Stark shift of silanethione at 8 kV/cm

Treat silanethione (SMILES [SiH2]=S) as a rigid rotor with principal axes a, b and c, ignoring nuclear spin. Its calculated dipole (B3LYP/def2-TZVPPD) is 2.71 D along the a axis. With no angular momentum about the field, a state is a function of the field's direction n = (x, y, z) in the frame (a, b, c). In GHz, with its rounded rotational constants, a coupling of 0.5034 per D·kV/cm and L = −i n×∇ on the unit sphere,

H = 170.8 L_x² + 7.971 L_y² + 7.616 L_z² − 10.9x.

Bound its lowest eigenvalue E, and how well 8 kV/cm orients the dipole. All claims are about this model, not about experiment.

Bounds, including derived ones and any figure marked "at least", are rounded outwards (lower ones down, upper ones up). Gaps and percentages come from the printed bounds.

The field term alone gives E ≥ −10.9. To use the kinetic energy, take Barta's bound E ≥ min Hψ/ψ with ψ = exp(k·n). The linear part of this local energy is (15.587k_x − 10.9)x, when k_y = k_z = 0, and the rest is −170.8(n×k)_x² − 7.971(n×k)_y² − 7.616(n×k)_z². Cancelling the linear part, with k ≈ (0.699, 0, 0), proves E ≥ −3.90. The better choice k = (0.56, 0, 0) has

Hψ/ψ ≈ −2.1713x − 2.3884y² − 2.4997z².

Add 2.5(x² + y² + z² − 1), which is zero, and complete the squares:

2.5(x − 0.4343)² + 0.1116y² + 0.0002944z² − 2.9714.

Done in exact fractions, this gives E ≥ −2.972.

From above, k = (0.63, 0, 0) has |⟨n⟩| = coth 2|k| − 1/(2|k|) = 0.381349, with |k| = 0.630000, and energy (0.381349/0.630000)(7.7935·0.63² − 10.9·0.63). Hence E ≤ −2.284.

For a convergent ladder, keep the spherical harmonics up to J, and within the rest replace the field term by its minimum, −10.9. That lowers H and leaves only shell J + 1 coupled; higher shells lie above 7.616(J + 2)(J + 3) − 10.9. At J = 0 the coupled levels solve E = −10.9²/[3(4.69 − E)], the rest of shell 1 lies at 167.52 and 167.87, and the bound is the least of all these.

J | lower | Ritz (upper) | gap/|E| | time
0 | −4.4 | 0 | 191% | 6 ms
1 | −2.320 | −2.223 | 4.2% | 6 ms
2 | −2.29794 | −2.29737 | 0.025% | 8 ms
3 | −2.2978679 | −2.2978667 | 5.2×10⁻⁵% | 6 ms
4 | −2.2978678 | −2.2978677 | 4.4×10⁻⁶% | 7 ms

So the exponentials miss E by 29% from below and 0.60% from above, and the ladder passes them at J = 1 and J = 2. Second-order perturbation theory, −(10.9²/15.587)/3 = −2.541, is too low by at least 0.24. Harmonic libration about the field, with quanta 12.89 and 13.18, gives half their sum less 10.9, or 2.135, too high by at least 4.4.

E is concave in the field, and its slope against the relative field is −10.9⟨cos⟩, for the angle between dipole and field. At 7.92 and 8.08 kV/cm it is at least −2.25599 and −2.34004, against at most −2.29786 midway. So (−2.25599 + 2.29786)/0.01 ≤ 10.9⟨cos⟩ ≤ (−2.29786 + 2.34004)/0.01, and for silanethione ⟨cos⟩ lies in [0.3841, 0.3870]. The next eigenvalue of this H, 15.587 above E without a field, lies in [16.86169, 16.86170] by the last row's matrices, which is 19.1595 to 19.1596 above it.

Gaps and ratios use the printed bounds unless stated. Intermediate decimals and uncertified values are each rounded from full precision, but the libration estimate uses the printed ones. The comparisons with E use the table's best bounds, which are tighter than the worked exponentials'.